Two-mode Dicke model of 10 + 10 qubits with a diamagnetic term and a direct dipole coupling

Qubits with Pauli matrices X, Y, Z form groups of N = 10 and 10, and Σₛ sums over group s. They couple to two untruncated modes through q = a + a†, q′ = b + b† and yₛ = ΣₛXᵢ/√Nₛ. In units of a's quantum,
H = a†a + 2.25b†b + 0.125Σ₁Zᵢ + 0.5Σ₂Zᵢ + 0.25q² + 0.4qy₁ + 0.6qy₂ − 0.6q′y₁ + 0.3q′y₂ + 0.25y₂².
Enclose the ground energy E over all spin sectors, and ⟨q²⟩.

Bounds are rounded outwards (lower ones down, upper ones up), and product states' energies are rounded up. Gaps come from the printed numbers.

With |A|² = A†A, a†a = |a − a†|²/4 + q²/4 − 1/2, so the commuting coordinates x = (q, q′, y₁, y₂) have the potential xᵀKx/4, with K = [2, 0, 0.8, 1.2; 0, 2.25, −1.2, 0.6; 0.8, −1.2, 0, 0; 1.2, 0.6, 0, 1]. The qubits' splittings are Δ = 0.25, 1. If each group were an oscillator (Holstein–Primakoff), the squared frequencies would be the eigenvalues of diag(1, 2.25, 0.25, 1)(K + diag(0, 0, 0.25, 1)), so z⁴ − 9.125z³ + 21.59640625z² − 8.345z − 2.07765 = 0 and z ≈ −0.169, 0.723, 3.11, 5.47. A negative root means that ⟨X⟩ = 0 is unstable at large N, so there is no estimate. A product state with ⟨X⟩ = 0.967, 0.15, and each mode in its best Gaussian state, gives E ≤ −7.163. Ritz's method on 18513 permutation-symmetric states about ⟨X⟩ = 0 gives E ≤ −7.310, a gain of C ≈ 0.147.

From below, subtract |A|²/4 for one operator A on each mode and each qubit, as if the ground state were a Gaussian in x.
For a: A = (a − a†) + 1.338q − 0.02q′ + 0.595y₁ + 0.466y₂. Its commutator leaves (1.338 − 1)/2 = 0.169.
For b: A = 1.5(b − b†) − 0.031q + 1.489q′ − 0.789y₁ + 0.262y₂. Its commutator leaves (2.2335 − 2.25)/2 = −0.00825.
For a qubit of group 1: A = −icY + 0.992(X − y₁/√10) + (0.051q − 0.045q′ + 0.057y₁ − 0.004y₂)/√10. Its own X has the weight 0.992 + (0.057 − 0.992)/10 = 0.8985, so c = 0.25/0.8985 ≈ 0.27824 makes the commutator supply 0.125Z. In the sum over the group, Σ(X − y/√N)² = N − y² and its cross terms cancel, so the group costs 10(c² + 0.992²)/4 ≤ 2.654.
For a qubit of group 2: A = −icY + 0.979(X − y₂/√10) + (0.452q + 0.169q′ − 0.054y₁ + 1.293y₂)/√10. Its own X has the weight 0.979 + (1.293 − 0.979)/10 = 1.0104, so c = 1/1.0104 ≈ 0.98971, and the cost is 10(c² + 0.979²)/4 ≤ 4.845.
Let W's rows be the linear forms in x that end each A. What is left of K is
K + diag(0, 0, 0.992², 0.979²) − WᵀW = [0.00189, −0.001174, 0.000932, 0.000382; −0.001174, 0.001893, −0.001588, 0.000505; 0.000932, −0.001588, 0.001353, −0.000502; 0.000382, 0.000505, −0.000502, 0.000776].
That is positive semidefinite, with the nonzero pivots 0.0019, 0.0012, 1.8e-5, 1.1e-4, so E ≥ 0.169 − 0.00825 − 2.654 − 4.845 = −7.33825.

With more digits, and with parts of W left out:
restriction | lower bound | gap/C | time
no x in the modes' A (adiabatic) | −9.036 | 12 | 20 ms
W diagonal | −9.121 | 12 | 10 ms
no q or q′ in the qubits' A | −7.418 | 0.73 | 20 ms
no y in the modes' A | −8.257 | 6.4 | 20 ms
no restriction | −7.337 | 0.18 | 20 ms

Re-optimized squares give H + 0.05q² ≥ −7.202 and H − 0.05q² ≥ −7.514. Subtracting E ≤ −7.31 and dividing shows 2.16 ≤ ⟨q²⟩ ≤ 4.08 in the ground state, where a's vacuum has 1.

With one thing changed, and C taken afresh in each row:
change | product state's ⟨X⟩ | its energy | oscillator estimate | E | gap/C
mode–qubit couplings × 0.25 | 0, 0 | −5.79289 | −5.85515 | [−5.85321, −5.85302] | 0.0032
× 0.5 | 0, 0 | −5.7928 | −5.9501 | [−5.9319, −5.9302] | 0.012
× 0.75 | 0.889, 0.057 | −6.193 | unstable | [−6.348, −6.314] | 0.28
× 1.5 | 0.995, 0.764 | −11.184 | unstable | [−11.375, −11.305] | 0.58
× 2 | 0.998, 0.953 | −19.690 | unstable | [−19.795, −19.720] | 2.5
each N × 4 | 0.967, 0.14 | −30.011 | unstable | [−30.180, −30.157] | 0.16
each N × 20 | 0.967, 0.138 | −151.865 | unstable | [−152.034, −152.011] | 0.16